Densest packings on the checkerboard lattice that avoid given separations

The infinite checkerboard lattice consists of the integer points (x, y) with x + y odd, with metric R² = x² + y². Only symmetries that also keep the grid of points with x and y both even count. Each site has an occupation n = 0 or 1. Pairs fall into symmetry classes, and no two particles may form a pair of an excluded class.

class | R² | example | pairs per site
1 | 2 | (1,0) to (0,1) | 2
2 | 4 | (−1,0) to (1,0) | 1
2′ | 4 | (0,1) to (2,1) | 1
3 | 8 | (−1,0) to (1,2) | 2
4 | 10 | (3,0) to (0,1) | 4
5 | 16 | (−3,0) to (1,0) | 1
5′ | 16 | (0,1) to (4,1) | 1
6 | 18 | (3,0) to (0,3) | 2

Bound the greatest density θ of this hard-core gas, over all configurations, when the excluded classes are {1, 2, 2′, 3, 4}, {1, 2, 2′, 3, 4, 5}, {1, 2, 2′, 3, 4, 5, 5′} or {1, 2, 2′, 3, 4, 5, 5′, 6}.

An inequality that holds in every state of a small cluster can be averaged over all the cluster's symmetry images. That makes it a linear constraint on θ = ⟨n⟩ in any configuration, periodic or not. Below, a, b, c, … are the values on a cluster's sites, in order, and brackets give the classes of their pairs.

Excluding {1, 2, 2′, 3, 4}.
On the pair a (1,0), b (0,1) [excluded], ⟨(1−a)(1−b)⟩ = 1 − 2θ ≥ 0. Hence θ ≤ 1/2.
On the right triangle a (−1,0), b (1,0), c (0,1) [all pairs excluded], only one particle fits, so 1 − 3θ ≥ 0. Hence θ ≤ 1/3.
On a (1,−2), b (0,−1), c (2,−1), d (−1,0), e (1,0), f (−2,1), g (0,1), k (2,1), l (−1,2), m (1,2), add these lines, whose means follow the arrows:
  −(b + c + d + e + g + k + l + m) → −8θ
  cl − af → 0, in a further class 6, with R² = 18
Over 17 allowed states the least sum is −1, so 1 − 8θ ≥ 0. Hence θ ≤ 1/8.
With particles only at (0,1), with periods (4,0), (0,4) (8-site 2×2 cell), θ = 1/8 is attained.

Excluding {1, 2, 2′, 3, 4, 5}. The bound θ ≤ 1/8 still holds.
With particles only where 2x + y ≡ 1 mod 8 (8-site cell), θ = 1/8 is attained.

Excluding {1, 2, 2′, 3, 4, 5, 5′}.
On a (1,−2), b (0,−1), c (2,−1), d (−1,0), e (1,0), f (3,0), g (0,1), k (2,1), l (1,2) [all pairs excluded], only one particle fits, so 1 − 9θ ≥ 0. Hence θ ≤ 1/9.
With particles only at (0,1), (3,4), with periods (6,0), (0,6) (18-site 3×3 cell), θ = 1/9 is attained.

Excluding {1, 2, 2′, 3, 4, 5, 5′, 6}.
On a (1,−2), b (0,−1), c (2,−1), d (−1,0), e (1,0), f (3,0), g (−2,1), k (0,1), l (2,1), m (−1,2), o (1,2), p (3,2), r (0,3), s (2,3), add:
  p + s − (a + b + c + d + e + f + g + k + l + m + o + r) → −10θ
  cr + fm − (bs + dp) → 0, in a further class 7, with R² = 20
  am + cg − (ap + gs) → 0, in a further class 7′, with R² = 20
  ar + fg − (as + gp) → 0, in a further class 8, with R² = 26
Over 27 allowed states the least sum is −1, so 1 − 10θ ≥ 0. Hence θ ≤ 1/10.
With particles only where 2x − y ≡ 1 mod 10 (10-site √5×√5 cell), θ = 1/10 is attained.

excluded classes | sites in the largest cluster that the bound uses | upper bound | packing's density | gap relative to that density
{1, 2, 2′, 3, 4} | 10 | 1/8 | 1/8 | 0
{1, 2, 2′, 3, 4, 5} | 10 | 1/8 | 1/8 | 0
{1, 2, 2′, 3, 4, 5, 5′} | 9 | 1/9 | 1/9 | 0
{1, 2, 2′, 3, 4, 5, 5′, 6} | 14 | 1/10 | 1/10 | 0